Traces of powers of H for seven Pauli strings on three qubits

Each site has a spin ½ with Pauli matrices X, Y, Z, and a string is a product of these. From symmetries and four moments of the spectrum, bound the lowest eigenvalue E₀ of
  (a) H = 3Y₃ − 3X₁X₃ + 2Z₁Z₂X₃ − 2Y₁Z₂X₃ − 2Z₁Y₂X₃ − 3X₁X₂Z₃ − 2X₁Z₂Z₃
  (b) H = −Y₃ − 2X₁X₃ + 4Z₁Z₂X₃ + 3Y₁Z₂X₃ − Z₁Y₂X₃ − 2X₁X₂Z₃ − 2X₁Z₂Z₃
  (c) H = Y₃ + X₁X₃ + Z₁Z₂X₃ + Y₁Z₂X₃ + Z₁Y₂X₃ + X₁X₂Z₃ − X₁Z₂Z₃

Bounds are rounded outwards (lower ones down, upper ones up). Percentages come from the rounded numbers as printed.

(a) Let τ be the trace divided by 8, which picks out the constant term. Then τ(H) = 0 and τ(H²) = 9 + 9 + 4 + 4 + 4 + 9 + 4 = 43. The commuting pairs give
  2(2Z₁Z₂X₃)(−2X₁Z₂Z₃) = −8Y₁Y₃
  2(−2Y₁Z₂X₃)(−2Z₁Y₂X₃) = 8X₁X₂
  2(−2Y₁Z₂X₃)(−2X₁Z₂Z₃) = −8Z₁Y₃
so H² = 43 − 8Y₁Y₃ + 8X₁X₂ − 8Z₁Y₃. Pairing equal strings, τ(H³) = 0 and τ(H⁴) = 43² + 8² + 8² + 8² = 2041.

By Samuelson's inequality, a value taken by a fraction w of a list is within √(variance·(1/w − 1)) of its mean. With w = 1/8, E₀ ≥ −√(43·7) = −√301 ≥ −17.3494.

The same inequality holds for the spectrum of (H − 1/2)². For (H − a)², the mean is τ(H²) + a² and the variance is τ(H⁴) − τ(H²)² − 4aτ(H³) + 4a²τ(H²). Here the mean is 43 + 1/4 = 173/4 and the variance is 2041 − 1849 + 43 = 235. So (E₀ − 1/2)² ≤ 173/4 + √(235·7) = 173/4 + √1645, and E₀ ≥ −8.6548.

The best mixed state proportional to (H − b)² has as its energy the lower root of τ(H²)x² − τ(H³)x − τ(H²)². From 43x² − 1849 = 0, E₀ ≤ −√43 ≤ −6.5574. To do better, take the state (unnormalized, with Z = 1 on ↑):
  7|↑↑↑⟩ + (−2 − 4i)|↑↑↓⟩ − 2i|↑↓↑⟩ + (−1 + i)|↑↓↓⟩ + (3 − i)|↓↑↑⟩ + (4 + 2i)|↓↑↓⟩ + 4|↓↓↑⟩ + (−1 − i)|↓↓↓⟩ on sites 1, 2 and 3, with ⟨Y₃⟩ = −16/41, ⟨X₁X₃⟩ = 16/41, ⟨X₁X₂Z₃⟩ = 52/123, ⟨X₁Z₂Z₃⟩ = 74/123, ⟨Y₁Z₂X₃⟩ = 68/123, ⟨Z₁Y₂X₃⟩ = 46/123, ⟨Z₁Z₂X₃⟩ = −52/123
This gives ⟨H⟩ = 3·(−16/41) − 3·(16/41) + 2·(−52/123) − 2·(68/123) − 2·(46/123) − 3·(52/123) − 2·(74/123) = −308/41 ≤ −7.5121.

Hence −8.6548 ≤ E₀ ≤ −7.5121, a gap of 15% of the trial energy's depth below the spectrum's mean (at 0). Numerically (uncertified) E₀ ≈ −7.5403, so the lower bound has 98% of the slack.

(b) Here τ(H²) = 1 + 4 + 16 + 9 + 1 + 4 + 4 = 39. The commuting pairs give
  2(4Z₁Z₂X₃)(−2X₁Z₂Z₃) = −16Y₁Y₃
  2(3Y₁Z₂X₃)(−Z₁Y₂X₃) = −6X₁X₂
  2(3Y₁Z₂X₃)(−2X₁Z₂Z₃) = 12Z₁Y₃
so H² = 39 − 16Y₁Y₃ − 6X₁X₂ + 12Z₁Y₃. Pairing equal strings, τ(H³) = 0 and τ(H⁴) = 39² + 16² + 6² + 12² = 1957.

With w = 1/8, E₀ ≥ −√(39·7) = −√273 ≥ −16.5228.

The same inequality holds for the spectrum of (H − 1)². Here the mean is 39 + 1 = 40 and the variance is 1957 − 1521 + 156 = 592. So (E₀ − 1)² ≤ 40 + √(592·7) = 40 + 4√259, and E₀ ≥ −9.2164.

From 39x² − 1521 = 0, E₀ ≤ −√39 ≤ −6.2449. To do better, take the state:
  7|↑↑↑⟩ + (−4 + 5i)|↑↑↓⟩ + (−2 − i)|↑↓↑⟩ − 2|↑↓↓⟩ + 5|↓↑↑⟩ + (6 − 3i)|↓↑↓⟩ + |↓↓↑⟩ − 3i|↓↓↓⟩ on sites 1, 2 and 3, with ⟨Y₃⟩ = 30/179, ⟨X₁X₃⟩ = 46/179, ⟨X₁X₂Z₃⟩ = 48/179, ⟨X₁Z₂Z₃⟩ = 152/179, ⟨Y₁Z₂X₃⟩ = −104/179, ⟨Z₁Y₂X₃⟩ = 52/179, ⟨Z₁Z₂X₃⟩ = −124/179
This gives ⟨H⟩ = −30/179 − 2·(46/179) + 4·(−124/179) + 3·(−104/179) − 52/179 − 2·(48/179) − 2·(152/179) = −1382/179 ≤ −7.7206.

Hence −9.2164 ≤ E₀ ≤ −7.7206, a gap of 19% of the trial energy's depth below the spectrum's mean (at 0). Numerically E₀ ≈ −7.7383, so the lower bound has 99% of the slack.

(c) Here τ(H²) = 1 + 1 + 1 + 1 + 1 + 1 + 1 = 7. The commuting pairs give
  2(Z₁Z₂X₃)(−X₁Z₂Z₃) = −2Y₁Y₃
  2(Y₁Z₂X₃)(Z₁Y₂X₃) = 2X₁X₂
  2(Y₁Z₂X₃)(−X₁Z₂Z₃) = 2Z₁Y₃
so H² = 7 − 2Y₁Y₃ + 2X₁X₂ + 2Z₁Y₃. Pairing equal strings, τ(H³) = 0 and τ(H⁴) = 7² + 2² + 2² + 2² = 61.

With w = 1/8, E₀ ≥ −√(7·7) = −7.

The same inequality holds for the spectrum of (H − 1/2)². Here the mean is 7 + 1/4 = 29/4 and the variance is 61 − 49 + 7 = 19. So (E₀ − 1/2)² ≤ 29/4 + √(19·7) = 29/4 + √133, and E₀ ≥ −3.8339.

From 7x² − 49 = 0, E₀ ≤ −√7 ≤ −2.6457. To do better, take the state:
  (3 + i)|↑↑↑⟩ − 7|↑↑↓⟩ + 3i|↑↓↑⟩ + (5 + 4i)|↓↑↑⟩ + (4 − 2i)|↓↑↓⟩ + (1 − 2i)|↓↓↑⟩ + (−5 + i)|↓↓↓⟩ on sites 1, 2 and 3, with ⟨Y₃⟩ = −7/20, ⟨X₁X₃⟩ = ⟨X₁X₂Z₃⟩ = −11/40, ⟨X₁Z₂Z₃⟩ = 53/80, ⟨Y₁Z₂X₃⟩ = −53/80, ⟨Z₁Y₂X₃⟩ = ⟨Z₁Z₂X₃⟩ = −1/2
This gives ⟨H⟩ = −7/20 − 11/40 − 1/2 − 53/80 − 1/2 − 11/40 − 53/80 = −3.225.

Hence −3.8339 ≤ E₀ ≤ −3.225, a gap of 19% of the trial energy's depth below the spectrum's mean (at 0). Numerically E₀ ≈ −3.2348, so the lower bound has 98% of the slack.